Stability against breakup of charges (−1, +2, −1, +2, −1) of masses (2, 1.5, 1.5, 1, 1) in a plane

Five point charges move in a continuous plane, with H = Σ pᵢ²/2mᵢ + Σᵢ<ⱼ qᵢqⱼ/rᵢⱼ and ħ = 1. Particles 1 to 5 have charges −1, +2, −1, +2, −1 and masses 2, 1.5, 1.5, 1, 1. E is the bottom of the spectrum, at zero total momentum. Labels such as 12 name groups of particles. Is there a bound state, and by how much?

All bounds are rounded outwards (lower ones down, upper ones up), with T and the required −V rounded up. Percentages come from the printed numbers and, except the first trial function's, are rounded down.

By the HVZ theorem the continuum starts at the lowest breakup into two fragments. A trial energy proves binding only against lower bounds on those. A fragment with no attraction counts as 0, and a pair with attraction −g/r and ν = 1/mᵢ + 1/mⱼ has −2g²/ν. Triples are bounded below by a verified local energy (Barta) or by their pairs, and quadruples by a splitting into triples. Upper bounds come from Gaussians or from their own breakups. Rounded outwards:
12: g = 2, ν = 7/6, energy [−6.8572, −6.8571]
14: g = 2, ν = 1.5, energy [−5.3334, −5.3333]
23: g = 2, ν = 4/3, energy −6
25: g = 2, ν = 5/3, energy −4.8
34: g = 2, ν = 5/3, energy −4.8
45: g = 2, ν = 2, energy −4
123: [−9.8124, −9.7582], at least 42% below its pair 12
124: [−6.8704, −6.8571], not shown to be below its pair 12
125: [−8.9450, −8.9071], at least 29% below its pair 12
134: [−7.8448, −7.8010], at least 46% below its pair 14
145: [−7.2127, −7.1806], at least 34% below its pair 14
234: [−6.0120, −6.0000], not shown to be below its pair 23
235: [−8.1890, −8.1525], at least 35% below its pair 23
245: [−4.8092, −4.8000], not shown to be below its pair 25
345: [−6.7344, −6.7031], at least 39% below its pair 34
1234: [−13.5470, −11.6571]
1235: [−10.5082, −9.9097]
1245: [−12.2166, −10.8571]
1345: [−8.5920, −7.9798]
2345: [−11.3430, −10.0000]

The breakups are:
fragments | their charges | energy
123 + 45 | 0, +1 | [−13.8124, −13.7582]
125 + 34 | 0, +1 | [−13.7450, −13.7071]
345 + 12 | 0, +1 | [−13.5916, −13.5602]
235 + 14 | 0, +1 | [−13.5224, −13.4858]
145 + 23 | 0, +1 | [−13.2127, −13.1806]
134 + 25 | 0, +1 | [−12.6448, −12.6010]
1234 + 5 | +2, −1 | [−13.5470, −11.6571]
1245 + 3 | +2, −1 | [−12.2166, −10.8571]
2345 + 1 | +2, −1 | [−11.3430, −10.0000]
1235 + 4 | −1, +2 | [−10.5082, −9.9097]
1345 + 2 | −1, +2 | [−8.5920, −7.9798]
124 + 35 | +3, −2 | [−6.8704, −6.8571]
234 + 15 | +3, −2 | [−6.0120, −6.0000]
245 + 13 | +3, −2 | [−4.8092, −4.8000]
135 + 24 | −3, +4 | 0
The lowest is 123 + 45.

A first trial function is exp(−Σ aᵢⱼrᵢⱼ²), with a₁₂ = 4.3, a₁₄ = 0.019, a₂₃ = 0.024, a₂₅ = 0.88, a₃₄ = 2.2, a₄₅ = 0.011 and the rest zero. Its kinetic energy is Σaν ≈ (4.3 × 7/6 + 0.019 × 1.5 + 0.024 × 4/3 + 0.88 × 5/3 + 2.2 × 5/3 + 0.011 × 2) ≈ 10.23. Each ⟨1/r⟩ is √(2π/Ω), where Ω is the pair's resistance in a network of conductances aᵢⱼ: Ω₁₂ = 0.2319, Ω₁₃ = 18.80, Ω₁₄ = 18.75, Ω₁₅ = 1.355, Ω₂₃ = 18.73, Ω₂₄ = 18.68, Ω₂₅ = 1.125, Ω₃₄ = 0.4518, Ω₃₅ = 19.40, Ω₄₅ = 19.35. The potential energy is −2 × 5.205 + 0.5781 − 2 × 0.5789 + 2.153 − 2 × 0.5792 + 4 × 0.5800 − 2 × 2.363 − 2 × 3.729 + 0.5691 − 2 × 0.5698 ≈ −20.43. The total, about −10.20, is 26% short of −13.8124.

Sums of such Gaussians, with every aᵢⱼ locally optimized as a random search adds terms, under a growing cap on their widths, give in ball arithmetic the upper bounds U. Margins are relative, and rounded down.
Gaussians | U | margin below −13.8124 | below −13.7582 (no proof) | seconds
1 | −10.19 | −26.3% | −26.0% | 0.07
4 | −12.76 | −7.62% | −7.26% | 0.4
12 | −13.56 | −1.83% | −1.45% | 1.0
35 | −15.2573 | 10.4% | 10.8% | 2.2
100 | −15.5045 | 12.2% | 12.6% | 5.1
300 | −15.5678 | 12.7% | 13.1% | 25
With one Gaussian, this search didn't improve on the function above.

U first passes −13.8124 with 35 Gaussians. The system is bound, by at least 1.75. A separate splitting of H into triples gives E ≥ −21.048, so the binding energy is at most 7.29.

In the last trial state (⟨1/r⟩ is rounded so as to raise the energy, and ⟨r⟩ is uncertified):
pairs | qᵢqⱼ | ⟨1/r⟩ | ⟨r⟩ | ⟨r⟩ of the pair alone
12 | −2 | 5.1674 | 0.415 | 0.292
13 | +1 | 2.8875 | 0.559 | –
14 | −2 | 3.7006 | 0.544 | 0.375
15 | +1 | 2.5944 | 0.622 | –
23 | −2 | 4.3912 | 0.475 | 0.333
24 | +4 | 2.1042 | 0.675 | –
25 | −2 | 3.5260 | 0.564 | 0.417
34 | −2 | 3.6502 | 0.543 | 0.417
35 | +1 | 2.4759 | 0.648 | –
45 | −2 | 3.3194 | 0.581 | 0.500
Its potential energy is thus V ≤ −31.135, and its kinetic energy is found to be T ≤ 5.0043/m₁ + 6.4063/m₂ + 3.8240/m₃ + 3.7571/m₄ + 2.4886/m₅. For other masses the same state, best dilated, gives E ≤ −V²/(4T). That proves binding if it's below each breakup whose fragments don't have opposite charges, since a 1/r tail binds any that do. For a fragment of three or more, lighter particles keep the lower bound, and ones f times as heavy at worst multiply it by f. For example:
change | T | E ≤ | those breakups ≥ | verdict
m₁ × 0.8 | 16.194 | −14.965 | −13.813 (123 + 45) | bound
m₁ × 1.25 | 15.068 | −16.083 | −16.266 (123 + 45) | undecided
m₂ × 0.8 | 16.636 | −14.567 | −13.813 (123 + 45) | bound
m₂ × 1.25 | 14.714 | −16.470 | −16.266 (123 + 45) | bound
m₃ × 0.8 | 16.206 | −14.954 | −13.813 (123 + 45) | bound
m₃ × 1.25 | 15.059 | −16.093 | −16.266 (123 + 45) | undecided
m₄ × 0.8 | 16.508 | −14.680 | −13.592 (12 + 345) | bound
m₄ × 1.25 | 14.817 | −16.356 | −15.276 (12 + 345) | bound
m₅ × 0.8 | 16.191 | −14.968 | −13.745 (125 + 34) | bound
m₅ × 1.25 | 15.071 | −16.080 | −15.982 (125 + 34) | bound
At the original masses it's enough that −V ≥ 29.329 > √(4 × 15.569 × 13.8124). The repulsions add up to at most 16.38 and can only raise thresholds, so they could all be 11% stronger.